Temple's bound for H₄³⁺ as a piece of the body-centred cubic lattice

Nuclei 1–4, each of charge 1, are fixed at (0,0,0), (0,0,2), (1,1,1) and (2,2,2), in units of 2.5/√3. An electron in ℝ³, at distances r₁, …, r₄ from them, has H = −½Δ − 1/r₁ − 1/r₂ − 1/r₃ − 1/r₄ in atomic units. We enclose its ground energy E from a trial function's mean ⟨H⟩ and variance σ².

Bounds are rounded outwards (lower ones down, upper ones up), and gaps come from the printed numbers. Each basis's ⟨H⟩ and Eckart's numerator are rounded up, and ρ and Eckart's denominator down.

The point group is Cs, and no two sites are equivalent. The distances, which the sums use unrounded, are
site | to 1 | to 2 | to 3 | to 4 | others' charge/distance, summed | ⟨H⟩ in its 1s orbital
1 | 0 | 2.89 | 2.5 | 5 | 0.946 | −1.43
2 | 2.89 | 0 | 2.5 | 4.08 | 0.991 | −1.48
3 | 2.5 | 2.5 | 0 | 2.5 | 1.20 | −1.67
4 | 5 | 4.08 | 2.5 | 0 | 0.845 | −1.34

The ground state has no node, so the group leaves it unchanged, and all trial functions below are invariant too. If ρ is at most the next level of that symmetry, then ⟨(H−E)(H−ρ)⟩ ≥ 0, so E ≥ ⟨H⟩ − σ²/(ρ − ⟨H⟩) once ⟨H⟩ < ρ. Birman–Schwinger with N Sturmian shells on each of the 4 sites and a bounded tail certifies these floors under the first three such levels:
N | lowest | second | third | time
2 | −2.14 | −2.03 | −1.99 | 30 ms
4 | −1.81 | −1.51 | −1.43 | 30 ms
6 | −1.78 | −1.45 | −1.36 | 90 ms
8 | −1.77 | −1.43 | −1.34 | 0.2 s
12 | −1.765 | −1.421 | −1.327 | 2.9 s
So take ρ = −1.43.

As a first trial function u, add up
4e^(−r₁²);
4e^(−r₂²);
3e^(−0.12r₃²) + 10e^(−r₃²);
2e^(−r₄²).
With T = −½Δ and V = T − H, normalized u has ⟨T⟩ = 0.495, ⟨V⟩ = 2.167, ‖Tu‖² = 0.918, 2⟨Tu,Vu⟩ = 3.318 and ⟨V²⟩ = 5.683. So ⟨H⟩ is in [−1.672, −1.671] and σ² = ‖Hu‖² − ⟨H⟩² ≈ 0.918 − 3.318 + 5.683 − 2.795, from unrounded integrals, is at most 0.489, which gives E ≥ −1.672 − 0.489/0.241 ≥ −3.71.

Now give each site Gaussians with exponents 0.025×2.5ʲ, j = 0–31 for s, 1–10 for p, 1–6 for d and 2–4 for f, and keep their combinations of that symmetry; the interval integrals take 7.9 s. Temple uses the Ritz vector, and Lehmann's bound is Temple's maximized over the basis, which grows in j or in angular momentum, whichever gives the smaller σ². The split is the percentage of σ² within 0.12 of a site, from 0.12 to 1.2, and beyond 1.2 (uncertified).
basis | size | ⟨H⟩ | σ² ≤ | split | Temple | Lehmann | its gap/(−E)
s, j≤3 | 16 | −1.696 | 0.361 | 38/52/10 | −3.06 | −2.92 | 69%
s, j≤6 | 28 | −1.744 | 0.243 | 79/16/5 | −2.52 | −2.39 | 37%
s, j≤10 | 44 | −1.745 | 0.0706 | 62/20/18 | −1.97 | −1.95 | 12%
s, j≤15 | 64 | −1.7457 | 0.0319 | 16/43/41 | −1.847 | −1.828 | 4.7%
sp, j≤15 | 144 | −1.7623 | 0.00698 | 62/20/18 | −1.784 | −1.783 | 1.2%
sp, j≤20 | 164 | −1.76232 | 0.00312 | 14/44/42 | −1.7718 | −1.7711 | 0.50%
spd, j≤20 | 236 | −1.76307 | 0.000627 | 71/16/13 | −1.7650 | −1.7648 | 0.098%
spd, j≤25 | 256 | −1.763076 | 0.000243 | 25/41/34 | −1.76381 | −1.76363 | 0.031%
spdf, j≤25 | 304 | −1.763097 | 8.73×10⁻⁵ | 59/24/17 | −1.76336 | −1.76330 | 0.012%
spdf, j≤31 | 328 | −1.7630970 | 4.56×10⁻⁵ | 22/46/32 | −1.763234 | −1.763174 | 0.0044%
In the last row Temple's bound is 4.56×10⁻⁵/0.333 ≈ 0.00014 under ⟨H⟩, and beats the Sturmian floor −1.765.

Raising the top exponent from 6.1 to 238 divides σ² by 3.4 and lifts Temple's bound by 0.55, while the unrounded ⟨H⟩ moves by 0.002. A missing cusp costs variance in proportion to (charge × ψ)² at the site. The best ψ has |ψ| = 0.21 at {1}, |ψ| = 0.25 at {2}, |ψ| = 0.49 at {3} and |ψ| = 0.12 at {4}, which, counting every site, predicts shares of 12%, 17%, 67% and 4% (rounded to total 100%); within 0.12 of the sites, the row s, j≤6 has 12%, 16%, 68% and 4%.

Leaving out some of the 328 functions moves the two unrounded bounds as follows:
left out | ⟨H⟩ rises by | Lehmann falls by
j>10 | 6.4×10⁻⁶ | 0.11
exponents up to 0.0625 | 6.3×10⁻⁷ | 3.2×10⁻⁶
p | 0.0015 | 0.014
d | 0.00054 | 0.0052
f | 2.1×10⁻⁵ | 0.00033
those on {1} | 0.0068 | 0.0068
those on {2} | 0.011 | 0.012
those on {3} | 0.041 | 0.082
those on {4} | 0.0021 | 0.0018

The second level's floor from N = 2, −2.03, is under E itself and can't serve as ρ. With ρ = −1.51 from N = 4, Temple's last gap would be 0.00018 in place of 0.00014. Lehmann's method with two levels under ρ = −1.33 gives E ≥ −1.763156. Its floor for the second level of this symmetry, with the second Ritz value, puts that level in [−1.41710, −1.41689], which is [0.34599, 0.34627] above E. By Eckart's inequality, at most (⟨H⟩ − E)/(ρ − E) ≤ 5.9×10⁻⁵/0.333 ≤ 0.00018 of the last Ritz vector's squared norm lies outside the true state. Altogether −1.763156 ≤ E ≤ −1.763097.